The magnetization curve of a spin-(3/2, ½, ½) Heisenberg strip with three sites, one triangle and one pentagon per cell

Each cell n ∈ ℤ has spins aₙ, bₙ and cₙ of lengths 3/2, ½ and ½ (ħ = 1), and

H = H₀ − h Sᶻ_total, with H₀ = Σₙ [aₙ·bₙ + aₙ·cₙ + bₙ·cₙ + bₙ·aₙ₊₁ + cₙ·aₙ₊₂].

Bound M, the ground state's Sᶻ per cell, for h ≥ 0.

Bounds on energies, M and h are rounded outwards (lower ones down, upper ones up). Widths come from the printed bounds.

Let e(h) be the ground-state energy per cell. At h = 2, the translates of

K = a₂·b₂ + a₂·c₂ + b₂·c₂ + b₂·a₃ + c₁·a₃ − 0.85 aᶻ₂ − 1.15 aᶻ₃ − 2 bᶻ₂ − 1.1 cᶻ₁ − 0.9 cᶻ₂

add up to H. The lowest sectors of K begin at −4.734 for total Sᶻ = ½ (26 states), −5.47703 for 3/2 (20), −4.883 for 5/2 (12) and −4.006 for 7/2 (5). So e(2) ≥ −5.478.

Below, L ≤ e comes in the same way from clusters of up to nine spins, with optimized weights. These are separate certificates, which are not printed, and L(2) = −4.812 improves on the bound from K. A matrix-product state with ⟨H₀⟩ ≤ ε and magnetization m (both rounded safely) gives e ≤ U = ε − hm, rounded up. Reversing all spins shows that M ≥ 0 for h > 0. A ground state at h is a trial state at h′, so (h′ − h)M ≤ U(h) − L(h′), and the best h′ on each side gives the last column. A cluster certificate proves M = 2.5 for h > 5.001.

h | ε | m | U | L | proved M
0 | −3.604 | 0.5 | −3.604 | −3.726 | within ±0.59
0.4 | −3.604 | 0.5 | −3.804 | −3.905 | 0.19 to 0.62
0.8 | −3.604 | 0.5 | −4.004 | −4.106 | 0.34 to 0.68
1.2 | −3.604 | 0.5 | −4.204 | −4.318 | 0.39 to 0.76
1.6 | −3.4855 | 0.5768 | −4.4083 | −4.545 | 0.42 to 0.95
2 | −3.1524 | 0.762 | −4.6764 | −4.812 | 0.48 to 1.13
2.4 | −2.7333 | 0.9524 | −5.019 | −5.162 | 0.59 to 1.32
2.8 | −2.225 | 1.1478 | −5.4388 | −5.574 | 0.78 to 1.51
3.2 | −1.6227 | 1.3485 | −5.9379 | −6.07 | 0.96 to 1.69
3.6 | −0.9028 | 1.5601 | −6.5191 | −6.641 | 1.18 to 1.88
4 | −0.1078 | 1.7695 | −7.1858 | −7.287 | 1.39 to 2.04
4.4 | 0.7876 | 1.9824 | −7.9349 | −8.02 | 1.61 to 2.21
4.8 | 2.0479 | 2.2557 | −8.7794 | −8.817 | 1.89 to 2.43
5.2 | 3.25 | 2.5 | −9.75 | −9.75 | 2.5

The trial states stay at m ≈ 1/2 (1/5 of saturation) from h = 0 to 1.2, but with U − L up to 0.122 there, M is held only loosely. The trial state at h = 0 has, averaged over n, ⟨aᶻₙ⟩ = 1.183, ⟨bᶻₙ⟩ = −0.341, ⟨cᶻₙ⟩ = −0.342, ⟨aₙ·bₙ⟩ = −0.916, ⟨aₙ·cₙ⟩ = −0.914, ⟨bₙ·cₙ⟩ = 0.189, ⟨bₙ·aₙ₊₁⟩ = −0.981 and ⟨cₙ·aₙ₊₂⟩ = −0.982.

At h = 0.8, the rows 0 and 2 give (−3.726 + 4.004)/0.8 ≤ M ≤ (−4.004 + 4.812)/1.2. That interval depends on the cluster (a run of sites in the order a₁, b₁, c₁, a₂, …) as follows. The row c₁…a₃ beats the −5.478 of K on the same cluster, because K has simple weights in place of the optimal ones.

best of up to three clusters of each length, by the sum of both L | L(0) | L(2) | M(0.8) | width, as a part of saturation | time
c₁…a₃ | −4.208 | −5.477 | 0 to 1.23 | 49% | 0.07 s
b₁…a₃ | −4.205 | −5.263 | 0 to 1.05 | 42% | 0.2 s
a₁…a₃ | −3.737 | −5.093 | 0.33 to 0.91 | 23% | 0.7 s
c₁…a₄ | −3.732 | −4.854 | 0.34 to 0.71 | 15% | 2 s
first table (up to 9 spins) | −3.726 | −4.812 | 0.34 to 0.68 | 14% | 3 s

The rounded table can't prove an exactly flat plateau, but it limits how wide one can be. A state of magnetization M has ⟨H₀⟩ ≥ L + hM for every row of the first table. To be a ground state it must lie at or below every trial energy, which is possible only between the fields listed here for chosen values of M.

M | ⟨H₀⟩ ≥ | lowest h | highest h
1/2 | −3.705 | 0 | (−3.1524 + 3.705)/(0.762 − 0.5) ≤ 2.11
3/2 | −1.241 | (−1.241 + 2.225)/(1.5 − 1.1478) ≥ 2.79 | (−0.1078 + 1.241)/(1.7695 − 1.5) ≤ 4.21